Lower bounds from smaller clusters, for α α π⁻ π⁻ π⁻

Five point charges move in continuous three-dimensional space, with H = Σ pᵢ²/2mᵢ + Σᵢ<ⱼ qᵢqⱼ/rᵢⱼ and ħ = 1. Particles 1 to 5 are α, α, π⁻, π⁻, π⁻, with charges +2, +2, −1, −1, −1 and masses 35.28, 35.28, 1.321, 1.321, 1.321 in muon masses, so that energies are in muonic hartree. Only Coulomb forces act, and nothing decays. E is the bottom of the spectrum, at zero total momentum. No exclusion principle is imposed, as if identical particles were bosons or all had different internal states. Labels such as 13 name groups of particles. Bound E by splitting H.

Bounds are rounded outwards (lower ones down, upper ones up). Gaps, and percentages of them, come from the printed numbers.

If H is split into pieces, E is at least the sum of their ground energies. An attraction −g/r with kinetic energy νk²/2, where the momentum k is conjugate to the separation, has the ground energy −g²/(2ν). An isolated pair has ν = 1/mᵢ + 1/mⱼ:
attracting pairs | g | ν | energy alone
13, 14, 15, 23, 24, 25 | 2 | 1/35.28 + 1/1.321 | −2.547

Drop the repulsions (12, 34, 35, 45) and divide each particle's kinetic energy equally among its attractions. Rounded down, the pairs get ν₁₃ = ν₁₄ = ν₁₅ = ν₂₃ = ν₂₄ = ν₂₅ = 0.3879, so E ≥ −½[6 × 4/0.3879] ≥ −30.936. Tuning the shares was found to gain under 1%.

At zero total momentum p₁ can be eliminated, and any combination Σcₙpₙ with cⱼ − cᵢ = 1 (and c₁ = 0) is conjugate to the separation of i and j. A semidefinite program picks
k₁₃ = 0.145p₂ + p₃ + 0.081p₄ + 0.081p₅, ν₁₃ = 0.448
k₁₄ = 0.145p₂ + 0.081p₃ + p₄ + 0.081p₅, ν₁₄ = 0.448
k₁₅ = 0.145p₂ + 0.081p₃ + 0.081p₄ + p₅, ν₁₅ = 0.448
k₂₃ = −0.145p₂ + 0.855p₃ − 0.064p₄ − 0.064p₅, ν₂₃ = 0.448
k₂₄ = −0.145p₂ − 0.064p₃ + 0.855p₄ − 0.064p₅, ν₂₄ = 0.448
k₂₅ = −0.145p₂ − 0.064p₃ − 0.064p₄ + 0.855p₅, ν₂₅ = 0.448
To three decimals, Σνk² is 0.057p₂² + 0.785p₃² + 0.785p₄² + 0.785p₅² + 0.057p₂·p₃ + 0.057p₂·p₄ + 0.057p₂·p₅ + 0.057p₃·p₄ + 0.057p₃·p₅ + 0.057p₄·p₅, and twice the kinetic energy is 0.057p₂² + 0.785p₃² + 0.785p₄² + 0.785p₅² + 0.057p₂·p₃ + 0.057p₂·p₄ + 0.057p₂·p₅ + 0.057p₃·p₄ + 0.057p₃·p₅ + 0.057p₄·p₅. Unrounded, the latter minus the former is positive semidefinite. So E ≥ −½[6 × 4/0.448] ≥ −26.786.

A triple can also keep part of a repulsion. Each takes a positive part of the kinetic form, which fixes its three ν (rounded here, with their shares of the isolated values; the rest of each is spent in triples that lack that pair). Its energy is at least inf (hφ)/φ for its Hamiltonian h and any φ > 0 (Barta). Here log φ is a polynomial of 255 terms in compactified distances, and Bernstein expansions verify the infimum. With optimized shares:
134 (and likewise 135, 145, 234, 235, 245): potential −0.46/r₁₃ − 0.46/r₁₄ + 0.5/r₃₄, with ν₁₃ = 0.1228 (16%), ν₁₄ = 0.1228 (16%), ν₃₄ = 0.1026 (6.8%). Its pair 13 alone would have −0.8616, and the triple is above −0.8732.
123 (and likewise 124, 125): potential −1.08/r₁₃ − 1.08/r₂₃ + (4/3)/r₁₂, with ν₁₃ = 0.3876 (49%), ν₂₃ = 0.3876 (49%), ν₁₂ < 0.0001. Its pair 13 alone would have −1.505, and the triple is above −1.5233.
So E ≥ −6 × 0.8732 − 3 × 1.5233 ≥ −9.810.

From above, 300 correlated Gaussians give E ≤ −6.977, in ball arithmetic. Relative to that energy:
pieces | E ≥ | gap | seconds
pairs, equal shares | −30.936 | 343% | –
pairs, mixed momenta | −26.786 | 284% | 0.03
triples | −9.810 | 41% | 63
Thus −9.810 ≤ E ≤ −6.977, from the row for triples. Triples close 86% of the gap that pairs leave.

The rest is uncertified. The triples' own trial energies add up to −9.685, so up to about 4.4% of their gap comes from bounding them, and the rest from the splitting. With the repulsions dropped, the best triples would give about −25.7. In the Gaussian state the repulsion is 4.80 (12) and 3.81 (34, 35, 45), or 43% of the pairs' gap of 19.809. Each triple's mean in that state exceeds its bound. The last column is the loss, relative to |E|, of the best splitting without that triple and its copies.
triple | mean | excess, over all copies | loss without it
134 (×6) | −0.4922 | 2.2860 | 32%
123 (×3) | −1.3413 | 0.5460 | 136%

The relaxations' optimal ⟨1/r⟩, beside the Gaussian state's:
pairs | coupling | pairs' optimum | triples' optimum | Gaussians
12 | +4 | dropped | 0.94 | 1.20
13, 14, 15, 23, 24, 25 | −2 | 4.46 | 2.0 | 1.88
34, 35, 45 | +1 | dropped | 0.15 | 1.27